Cutting planes from counting electrons and coupling spins: the π and unpaired electrons of the triplet [C]=C1N=N1 with its N3–N4 bond stretched to 1.70 Å

The triplet C₂N₂ (SMILES [C]=C1N=N1, with its heavy atoms numbered from the left), with its N3–N4 bond stretched from 1.33 to 1.70 Å. It lies in the yz plane. Bond lengths in Å: C1–C2, C2–N3, C2–N4 1.34. We keep 4 electrons in 5 localized ROHF/cc-pVDZ orbitals of the triplet, and freeze the other 22. Filled in the mean field: 1 = πx(C2–N3–N4). Half filled: 2 = πx(C1–C2), 3 = py(C1). Empty: 4 = πx*(N3–N4), 5 = πx*(C1–C2).

H = Σ h_pq E_pq + ½ Σ (pq|rs)(E_pq E_rs − δ_qr E_ps), where E_pq = a_p†a_q + b_p†b_q, and a and b annihilate up and down electrons. Our bounds are for this finite model, defined by these rounded integrals, with h_pq = h_qp, (pq|rs) = (qp|rs) = (rs|pq) and all others zero. All energies are in millihartree.
h11 = −1613, h22 = −1353, h33 = −1292, h44 = −1289, h55 = −1132, h12 = −86, h15 = 84, h25 = 55
(11|11) = 444, (11|22) = 316, (11|33) = 263, (11|44) = 444, (11|55) = 372, (22|22) = 417, (22|33) = 410, (22|44) = 278, (22|55) = 415, (33|33) = 515, (33|44) = 226, (33|55) = 396, (44|44) = 528, (44|55) = 322, (55|55) = 460
(12|12) = 48, (13|13) = 2, (14|14) = 133, (15|15) = 60, (23|23) = 18, (24|24) = 38, (25|25) = 113, (34|34) = 2, (35|35) = 11, (45|45) = 46
(11|12) = −20, (11|15) = −19, (11|25) = −88, (22|12) = 50, (22|15) = −32, (22|25) = 45, (33|12) = 56, (33|15) = −23, (33|25) = 90, (44|12) = −71, (44|15) = 45, (44|25) = −93, (55|12) = 49, (55|15) = −57, (55|25) = 1
(12|15) = −43, (12|25) = 21, (13|23) = 3, (13|35) = 2, (14|24) = −70, (14|45) = 75, (15|25) = 21, (23|35) = 11, (24|45) = −41

How far can a lower bound on the energy E of the lowest triplet be raised by linear inequalities that can be derived by hand, with no new matrix conditions? The variational 2-RDM (two-electron reduced density matrix) lower bound, or bootstrap, is a semidefinite program. Its unknowns are the one- and two-body moments (expectation values), and it minimizes ⟨H⟩ under conditions that the true state meets. The moments that it finds, the minimizer, need not be those of any state. They can be taken real, and averaged over spin rotations and the changes of orbitals' signs that leave H unchanged. For an open shell, averaging over rotations makes the program smaller but the bound weaker. We start with the sum rules ⟨N⟩ = 4, ⟨E_pq N⟩ = 4⟨E_pq⟩ and ⟨S²⟩ = 2, and with ⟨O†O⟩ ≥ 0 for every O that removes two electrons (the P condition), adds two (Q) or moves one (G). At each step we try several further conditions, and keep the cheapest that gains at least two thirds as much as the best.

For orbital 1, say, n1 = E11, m1 = 2 − n1, q1 = n1 − 1, S1 is its spin, and z1, s1 and d1 project on zero, single and double occupation. A configuration lists the number of electrons in each orbital. The upper bound comes from a trial state, here the lowest triplet eigenvector, at −3989.370. Its main configurations, with their weights rounded down, are 21010 65.7%, 12010 24.9%, 20011 5.1%, 11011 1.6%, 10012 0.87%, 02011 0.80%. Numbers are computed in floating point unless they are called proved. Proved bounds are rounded outwards. Unproved energies and gains can be off by 1 in their last digit, as we round them so that they add up. Working uses the printed numbers, an expectation value given without working uses the unrounded moments, and a 0 may be a small number rounded.

Step 1. P, Q and G give −4006.687, which leaves a gap of 17.317. We show a few of the moments, rounded, in units of 10⁻³. We mostly pick ones that differ a lot from the trial state's, or that a test below depends on.
moment | meaning | trial state | minimizer
n3 | electrons in py(C1) | 2 | 501
q4 | excess electrons in πx*(N3–N4) | 0 | −298
s4 | πx*(N3–N4) singly occupied | 1000 | 625
m1q4 | holes in πx(C2–N3–N4) times excess electrons in πx*(N3–N4) | 0 | 160
q2q4 | excess electrons in πx(C1–C2) times excess electrons in πx*(N3–N4) | 0 | 138
E41² | a pair from πx(C2–N3–N4) to πx*(N3–N4) | 0 | −290
E42² | a pair from πx(C1–C2) to πx*(N3–N4) | 0 | 80
Against the trial state, the minimizer changes the terms of H that move no electrons by −41.24. Among the others, it saves most on moving a pair from πx(C2–N3–N4) to πx*(N3–N4) (−38.52).

To find the numbered tests, we scan thousands of simple inequalities at the minimizer, and pick a few that it breaks, favouring short ones with a large estimated gain. For contrast, we sometimes add one that it meets.

(1) X = m1 − q4, or 3 less the electrons in πx(C2–N3–N4) and πx*(N3–N4), takes integer values, so X² ≥ X.
⟨X⟩ = ⟨m1 − q4⟩ = 234 − (−298) = 532
⟨X²⟩ = ⟨1 + m1 + 2 z1 − s4 − 2 m1q4⟩ = 1000 + 234 + 2(80) − 625 − 2(160) = 449
⟨½X(X − 1)⟩ = ½(449) − ½(532) = −41.5, which is impossible. The trial state gives 13.6. Mixing in 41.5/55.1 ≈ 75% of the trial state would repair it, so alone it can close at most that much of the gap.

(2) An orbital that is empty or doubly occupied acts as a spin ½ (Anderson's pseudospin), which adding a pair flips. W = ¼[(n2 − 1)(n4 − 1) + (E24² + E42²)] is a product of the pseudospins of πx(C1–C2) and πx*(N3–N4). It is ¼ or −¾ if neither is singly occupied, and otherwise 0. So W ≤ ¼(1 − s2).
⟨¼(1 − s2) − W⟩ = ⟨¼ − ¼ s2 − ¼ q2q4 − ½ E42²⟩ = 250 − ¼(802) − ¼(138) − ½(80) = −25, which is impossible. The trial state gives 80. So alone it can close at most 25/105 ≈ 24% of the gap.

(3) An odd number of electrons in πx(C2–N3–N4) leaves a net spin. With Y = m1 − 2 q4 − 1 and T = S1 + 2 S5, Y + 2Tz is odd, so its square is at least 1, and averaging over rotations gives 3Y² + 4T² ≥ 3.
⟨Y²⟩ = ⟨5 − m1 + 4 q4 + 2 z1 − 4 s4 − 4 m1q4⟩ = 5000 − 234 + 4(−298) + 2(80) − 4(625) − 4(160) = 594
⟨T²⟩ = ⟨¾ s1 + 3 s5 + 4 S1·S5⟩ = ¾(75) + 3(34) + 4(−3) ≈ 146
⟨3Y² + 4T² − 3⟩ = 3(594) + 4(146) − 3000 = −634, which is impossible. The trial state gives 981. So alone it can close at most 634/1615 ≈ 39% of the gap.

A condition's cost is its number of Lagrange multipliers: one for an equation or inequality, and r(r + 1)/2 for each spin block with r rows, which makes 1000 for P, Q and G. Its gain is the rise in the bound when we add it and solve again.
condition | cost | gain
(1) alone | 1 | 1.068
(2) alone | 1 | 0.390
(3) alone | 1 | 1.324
(1) for every choice of orbitals | 10 | 1.068
(2) for every choice of orbitals | 20 | 0.390
(3) for every choice of orbitals | 60 | 1.324
We keep (3) alone, and the gap falls to 15.993.

Step 2.
moment | meaning | trial state | minimizer
n3 | electrons in py(C1) | 2 | 525
q4 | excess electrons in πx*(N3–N4) | 0 | −352
s4 | πx*(N3–N4) singly occupied | 1000 | 565
n3q4 | electrons in py(C1) times excess electrons in πx*(N3–N4) | 0 | −437
E41² | a pair from πx(C2–N3–N4) to πx*(N3–N4) | 0 | −303

(4) An odd number of electrons in πx(C2–N3–N4) and πx*(C1–C2) leaves a net spin. With Y = m1 − 2 q4 − n5 − 1 and T = S1 − S5, Y + 2Tz is odd, so 3Y² + 4T² ≥ 3.
⟨Y²⟩ = ⟨5 − m1 + 4 q4 + 3 n5 + 2 z1 − 4 s4 + 2 d5 − 4 m1q4 − 2 m1n5 + 4 q4n5⟩ = 5000 − 210 + 4(−352) + 3(77) + 2(79) − 4(565) + 2(15) − 4(132) − 2(86) + 4(−1) = 837
⟨T²⟩ = ⟨¾ s1 + ¾ s5 − 2 S1·S5⟩ = ¾(53) + ¾(46) − 2(2) ≈ 70
⟨3Y² + 4T² − 3⟩ = 3(837) + 4(70) − 3000 = −209, which is impossible. The trial state gives 795. So alone it can close at most 209/1004 ≈ 21% of the gap.

(5) X = n3 + q4, the electrons in py(C1) and πx*(N3–N4) less 1, takes integer values, so X² ≥ X.
⟨X⟩ = ⟨n3 + q4⟩ = 525 + (−352) = 173
⟨X²⟩ = ⟨1 + n3 + 2 d3 − s4 + 2 n3q4⟩ = 1000 + 525 + 2(1) − 565 + 2(−437) = 88
⟨½X(X − 1)⟩ = ½(88) − ½(173) = −42.5, which is impossible. The trial state gives 1.2.

(6) W = S2·S5 − 3 S3·S5 vanishes unless πx*(C1–C2) has an unpaired electron. If only orbital 2 has one too, W ≥ −¾, and if only 3 has, W ≥ −¾. If both have, W is −½ in the quartet and ½ ± ½√13 in the doublets. So, rounding down, W ≥ −(11/8) s5.
⟨(11/8) s5 + S2·S5 − 3 S3·S5⟩ = (11/8)(46) + (−10) − 3(9) = 26.25, so it holds. The trial state gives 108.

condition | cost | gain
(4) alone | 1 | 0.110
(5) alone | 1 | 0.133
(1) alone | 1 | 0.171
(4) and (5) | 2 | 0.215
(5) for every choice of orbitals | 10 | 0.187
(1) for every choice of orbitals | 10 | 0.171
(4) for every choice of orbitals | 30 | 0.125
(6) for every choice of orbitals | 60 | 0.000
We keep (1) alone, and the gap falls to 15.822.

Step 3.
moment | meaning | trial state | minimizer
n3 | electrons in py(C1) | 2 | 525
q4 | excess electrons in πx*(N3–N4) | 0 | −353
s4 | πx*(N3–N4) singly occupied | 1000 | 560
S2·S3 | spin correlation of πx(C1–C2) and py(C1) | 0 | 106
E41² | a pair from πx(C2–N3–N4) to πx*(N3–N4) | 0 | −309

(7) Let T = S3 + S4, the spin of py(C1) and πx*(N3–N4), and R = S − T. They must couple to spin 1, so T·S = ½(S² + T² − R²) is 0 if T² = 0, and otherwise has these ranges: T² = ¾, −½ to 1; T² = 2, −1 to 2. So 2 + 4 T² − 5 T·S ≥ 0.
⟨T²⟩ = ⟨¾ s3 + ¾ s4 + 2 S3·S4⟩ = ¾(524) + ¾(560) + 2(21) = 855
⟨T·R⟩ = ⟨S1·S3 + S2·S3 + S3·S5 + S1·S4 + S2·S4 + S4·S5⟩ = 4 + 106 + 8 + 12 + 112 + 1 = 243
With T·S = T² + T·R, ⟨2 + 4 T² − 5 T·S⟩ = ⟨2 − T² − 5 T·R⟩ = 2000 − 855 − 5(243) = −70, which is impossible. The trial state gives 113. So alone it can close at most 70/183 ≈ 38% of the gap.

(8) An odd number of electrons in πx(C2–N3–N4) and πx*(C1–C2) leaves a net spin. With Y = m1 − 2 q4 − n5 − 1 and T = S1 + S5, Y + 2Tz is odd, so 3Y² + 4T² ≥ 3.
⟨Y²⟩ = ⟨5 − m1 + 4 q4 + 3 n5 + 2 z1 − 4 s4 + 2 d5 − 4 m1q4 − 2 m1n5 + 4 q4n5⟩ = 5000 − 215 + 4(−353) + 3(74) + 2(83) − 4(560) + 2(16) − 4(127) − 2(92) + 4(3) = 873
⟨T²⟩ = ⟨¾ s1 + ¾ s5 + 2 S1·S5⟩ = ¾(48) + ¾(42) + 2(−2) = 63.5
⟨3Y² + 4T² − 3⟩ = 3(873) + 4(63.5) − 3000 = −127, which is impossible. The trial state gives 857. So alone it can close at most 127/984 ≈ 13% of the gap.

condition | cost | gain
(7) alone | 1 | 0.691
(8) alone | 1 | 0.063
(7) and (8) | 2 | 0.748
(4) and (5) | 2 | 0.206
(7) for every choice of orbitals | 10 | 0.691
(5) for every choice of orbitals | 10 | 0.199
(8) for every choice of orbitals | 30 | 0.120
We keep (7) alone, and the gap falls to 15.131.

Step 4.
moment | meaning | trial state | minimizer
n3 | electrons in py(C1) | 2 | 463
s4 | πx*(N3–N4) singly occupied | 1000 | 627
n3q4 | electrons in py(C1) times excess electrons in πx*(N3–N4) | 0 | −378
S2·S3 | spin correlation of πx(C1–C2) and py(C1) | 0 | 93
E41² | a pair from πx(C2–N3–N4) to πx*(N3–N4) | 0 | −284
Against the trial state, the minimizer changes the terms of H that move no electrons by −27.38. Among the others, it saves most on moving a pair from πx(C2–N3–N4) to πx*(N3–N4) (−37.76).

(9) While py(C1) holds one electron, the other orbitals have spin ½ or 3/2, to make 1 in all. Then S3·S = ½(S² + S3² − (S − S3)²) is 1 or −½. So S3·S ≤ s3.
⟨S3·S⟩ = ⟨¾ s3 + S1·S3 + S2·S3 + S3·S4 + S3·S5⟩ = ¾(462) + 5 + 93 + 21 + 8 = 473.5
⟨s3 − S3·S⟩ = 462 − 473.5 = −11.5, which is impossible. The trial state gives 0.

(10) X = m1 − n3 − 2 q4 takes integer values, so X² ≥ X.
⟨X⟩ = ⟨m1 − n3 − 2 q4⟩ = 224 − 463 − 2(−303) = 367
⟨X²⟩ = ⟨4 + m1 + n3 + 2 z1 + 2 d3 − 4 s4 − 2 m1n3 − 4 m1q4 + 4 n3q4⟩ = 4000 + 224 + 463 + 2(85) + 2(1) − 4(627) − 2(30) − 4(119) + 4(−378) = 303
⟨½X(X − 1)⟩ = ½(303) − ½(367) = −32, which is impossible. The trial state gives 14.7. So alone it can close at most 32/46.7 ≈ 69% of the gap.

A triangle inequality says that the probabilities of an occupation pattern on three spin orbitals and of its opposite have a nonnegative sum.
condition | cost | gain
(9) alone | 1 | 0.119
(10) alone | 1 | 0.071
(4) and (5) | 2 | 0.178
(9) for every choice of orbitals | 5 | 0.119
(5) for every choice of orbitals | 10 | 0.146
(10) for every choice of orbitals | 30 | 0.071
all triangle inequalities | 240 | 2.028
We keep all triangle inequalities, and the gap falls to 13.103.

Step 5.
moment | meaning | trial state | minimizer
n3 | electrons in py(C1) | 2 | 639
s4 | πx*(N3–N4) singly occupied | 1000 | 446
S3·S4 | spin correlation of py(C1) and πx*(N3–N4) | 0 | 36
E41² | a pair from πx(C2–N3–N4) to πx*(N3–N4) | 0 | −319
E41E42 | electrons from πx(C2–N3–N4) to πx*(N3–N4) and from πx(C1–C2) to πx*(N3–N4) | 0 | 106

(11) While πx*(N3–N4) holds one electron, the other orbitals have spin ½ or 3/2, to make 1 in all. Then S4·S = ½(S² + S4² − (S − S4)²) is 1 or −½. So S4·S ≤ s4.
⟨S4·S⟩ = ⟨¾ s4 + S1·S4 + S2·S4 + S3·S4 + S4·S5⟩ = ¾(446) + 10 + 76 + 36 + (−1) = 455.5
⟨s4 − S4·S⟩ = 446 − 455.5 = −9.5, which is impossible. The trial state gives 22.6. So alone it can close at most 9.5/32.1 ≈ 30% of the gap.

condition | cost | gain
(11) alone | 1 | 0.119
(4) and (5) | 2 | 0.006
(11) for every choice of orbitals | 5 | 0.344
(5) for every choice of orbitals | 10 | 0.109
We keep (11) for every choice of orbitals, and the gap falls to 12.759.

Erdahl's T1 condition is ⟨O†O + OO†⟩ ≥ 0 for any sum O of products of three annihilators. The three-body terms cancel. T2 is like T1, but for products of a creator followed by two annihilators. T2′ extends T2 by letting each of its two squares add its own single annihilators, on any of the same orbitals, to O.
These five additions cost 248, and close 26% of the gap. Leaving out each addition in turn would lose 0.000, 0.000, 0.105, 2.253 and 0.344. So (3), for one, could now be dropped. For comparison, P, Q and G would leave 6.236 with all of T1 at a cost of 875, or 3.548 with all of T2′ at a cost of 10455. On top of all of T2′, our inequalities would still gain 2.358, so it doesn't imply them all.

For the member of the multiplet with Sz = S, which S₊ annihilates, instead of the average over rotations, P, Q and G alone would cost 2795 and leave an energy gap of 0.122.

For the conditions that we kept, the Lagrange multipliers write H as a constant plus terms with nonnegative expectation values (a sum-of-squares certificate, too long to print). Rounding them and the trial state, checking in exact arithmetic and rounding the result outwards proves −4002.129 ≤ E ≤ −3989.370.
Evaluating the certificate in the trial state shows where the remaining gap is, rounded so as to add up: 4.111 in P, 0.055 in Q, 4.478 in G, 0.684 in (7), 2.613 in all triangle inequalities and 0.818 in (11) for every choice of orbitals. The other conditions have under 0.001 each.